A one-dimensional cluster ABCD with contact forces

The real line holds one particle A of mass 4, one particle B of mass 4, one particle C of mass 2 and one particle D of mass 1. H = Σpᵢ²/2mᵢ + Σgᵢⱼδ(xᵢ − xⱼ) over six pairs (ħ = 1), where g(AB) = −1, g(AC) = −2, g(AD) = −1, g(BC) = −2, g(BD) = −3 and g(CD) = 1. Is ABCD stable, and where is the bottom E of its spectrum?

Decimal bounds, including those on the margin of stability, are rounded outwards (lower ones down, upper ones up). Percentages come from the printed bounds.

A pair of reduced mass μ has the cusp exp(−κ|x|), with κ = −μg: κ(AB) = 1 × 2 = 2, κ(AC) = 2 × 4/3 = 8/3, κ(AD) = 1 × 4/5 = 4/5, κ(BC) = 2 × 4/3 = 8/3, κ(BD) = 3 × 4/5 = 12/5 and κ(CD) = −1 × 2/3 = −2/3. So AB is bound at −½ × 2 × 1 = −1, AC is bound at −½ × 8/3 × 2 = −8/3, AD is bound at −½ × 4/5 × 1 = −2/5, BC is bound at −½ × 8/3 × 2 = −8/3 and BD is bound at −½ × 12/5 × 3 = −18/5.

Hall–Post: the internal kinetic energy is the sum of the pairs' relative ones with weights (mᵢ + mⱼ)/11, and each weight divides that pair's energy. Dropping the CD repulsion leaves E ≥ −1/(8/11) − (8/3)/(6/11) − (2/5)/(5/11) − (8/3)/(6/11) − (18/5)/(5/11) = −7183/360 ≥ −19.9528.

Barta: E is at least the least Hψ/ψ of any positive ψ. The product ψ of the six cusps cancels every δ, and decays in each gap at the rate a = Σκ of the pairs spanning it. With vᵢ = −∂ᵢ ln ψ/mᵢ, the twelve orderings up to reflection have
ordering | a | v | Hψ/ψ = −Σ½mv² | probability
ABCD | 82/15, 128/15, 38/15 | −41/30, −23/30, 3, 38/15 | −428/25 | 0.0849
ABDC | 82/15, 128/15, 14/3 | −41/30, −23/30, 58/15, 7/3 | −4012/225 | 0.0461
ACBD | 82/15, 24/5, 38/15 | −41/30, 1/3, 17/30, 38/15 | −1732/225 | 0.1510
ACDB | 82/15, 24/5, 106/15 | −41/30, 1/3, −34/15, 53/30 | −2848/225 | 0.0541
ADBC | 82/15, 32/5, 14/3 | −41/30, −14/15, 13/30, 7/3 | −2248/225 | 0.0615
ADCB | 82/15, 32/5, 106/15 | −41/30, −14/15, −1/3, 53/30 | −2368/225 | 0.0406
BACD | 106/15, 128/15, 38/15 | −53/30, −11/30, 3, 38/15 | −468/25 | 0.0657
BADC | 106/15, 128/15, 14/3 | −53/30, −11/30, 58/15, 7/3 | −4372/225 | 0.0357
BCAD | 106/15, 32/5, 38/15 | −53/30, 1/3, 29/30, 38/15 | −2572/225 | 0.0876
BDAC | 106/15, 24/5, 14/3 | −53/30, 34/15, 1/30, 7/3 | −3208/225 | 0.0634
CABD | 14/3, 24/5, 38/15 | −7/3, −1/30, 17/30, 38/15 | −2092/225 | 0.1768
CBAD | 14/3, 32/5, 38/15 | −7/3, −13/30, 29/30, 38/15 | −2452/225 | 0.1326
The least value, in BADC, proves E ≥ −4372/225 ≥ −19.4312. The probabilities go as 1/Πa, and averaging with their unrounded values gives E ≤ −12.0820.

The v need not be a gradient. Squaring ∂ᵢ + mᵢvᵢ proves E ≥ −max Σ½mv² whenever the separation speeds of two neighbours, before and after their exchange, add up to at least −2g: 2 for AB, 4 for AC, 2 for AD, 4 for BC, 6 for BD and −2 for CD. The optimum rounds to this, with v reversed and negated in mirror images.
ordering | v | Σ½mv²
ABCD | −1.3, −0.48, 2.52, 2.13 | 12.45965
ABDC | −1.24, −0.49, 3.39, 1.78 | 12.46985
ACBD | −1.68, −0.09, 0.91, 3.22 | 12.4933
ACDB | −1.48, 0.48, −1.97, 1.72 | 12.46845
ADBC | −1.53, −1.43, 0.69, 2.42 | 12.51285
ADCB | −1.53, −0.81, −0.36, 1.91 | 12.43565
BACD | −1.46, −0.28, 2.48, 1.96 | 12.4912
BADC | −1.46, −0.21, 3.21, 1.73 | 12.49635
BCAD | −1.81, −0.04, 1.2, 2.48 | 12.509
BDAC | −1.74, 1.63, 0.21, 2.25 | 12.53435
CABD | −2.55, −0.14, 0.6, 3.23 | 12.47815
CBAD | −2.57, −0.34, 0.92, 2.82 | 12.5051
In CABD, for instance, CA has 2.41 + 1.59 = 4 with ACBD, AB has 0.74 + 1.26 = 2 with CBAD and BD has 2.63 + 3.37 = 6 with CADB. Hence E ≥ −12.53435.

For an upper bound, let the rate in a gap depend freely on the two groups that it separates: a = 5.8 for A–BCD, 7 for B–ACD, 4.7 for C–ABD, 2.7 for D–ABC, 7.9 for AB–CD, 5.5 for AC–BD and 6.8 for AD–BC.
ordering | probability | v | Σ½mv² | contacts Σga
ABCD | 0.0923 | −1.45, −0.525, 2.6, 2.7 | 15.16 | −5.8 − 15.8 + 2.7 = −18.9
ABDC | 0.0530 | −1.45, −0.525, 3.2, 2.35 | 15.40 | −5.8 − 23.7 + 4.7 = −24.8
ACBD | 0.1325 | −1.45, 0.15, 0.7, 2.7 | 8.853 | −11.6 − 11 − 8.1 = −30.7
ACDB | 0.0511 | −1.45, 0.15, −1.5, 1.75 | 11.48 | −11.6 + 5.5 − 21 = −27.1
ADBC | 0.0616 | −1.45, −1, 0.525, 2.35 | 10.78 | −5.8 − 20.4 − 9.4 = −35.6
ADCB | 0.0413 | −1.45, −1, −0.1, 1.75 | 10.84 | −5.8 + 6.8 − 14 = −13
BACD | 0.0765 | −1.75, −0.225, 2.6, 2.7 | 16.63 | −7 − 15.8 + 2.7 = −20.1
BADC | 0.0439 | −1.75, −0.225, 3.2, 2.35 | 16.87 | −7 − 7.9 + 4.7 = −10.2
BCAD | 0.0888 | −1.75, 0.1, 1.025, 2.7 | 11.88 | −14 − 13.6 − 2.7 = −30.3
BDAC | 0.0631 | −1.75, 1.5, 0.2, 2.35 | 12.85 | −21 − 5.5 − 9.4 = −35.9
CABD | 0.1636 | −2.35, −0.2, 0.7, 2.7 | 10.23 | −9.4 − 5.5 − 8.1 = −23
CBAD | 0.1323 | −2.35, −0.525, 1.025, 2.7 | 11.82 | −9.4 − 6.8 − 2.7 = −18.9
The unrounded entries give E ≤ −12.2433, and sums of 3, 8 and 24 such functions give −12.2681, −12.3145 and −12.3404 (1.1 s).

Against E ≤ −12.3404, relative gaps are 62% for Hall–Post, 57% for Barta and 1.2% for the unrounded v, whose bound is −12.4894 (30 ms). Dropping the CD repulsion lowers that to −14.042. Uncertified, the optimum's multipliers (and the trial state) give probability 0.145 (0.153) to CABD, 0.126 (0.128) to CBAD and 0.110 (0.125) to ACBD, the trial state's three likeliest orderings, while ⟨δ⟩ is 3.36 (3.42) for AB, 3.39 (3.36) for AC, 1.87 (1.89) for AD, 3.36 (3.31) for BC, 2.52 (2.48) for BD and 1.33 (1.43) for CD.

The same bound on the fragments gives thresholds of at least −8.4326 for D + ABC, −94/15 for AC + BD, at least −6.1937 for C + ABD, at least −5.3527 for A + BCD, −46/15 for AD + BC, at least −2.7088 for B + ACD and −1 for AB + CD. So ABCD is stable, by at least 3.9078, or about 32% of |E|.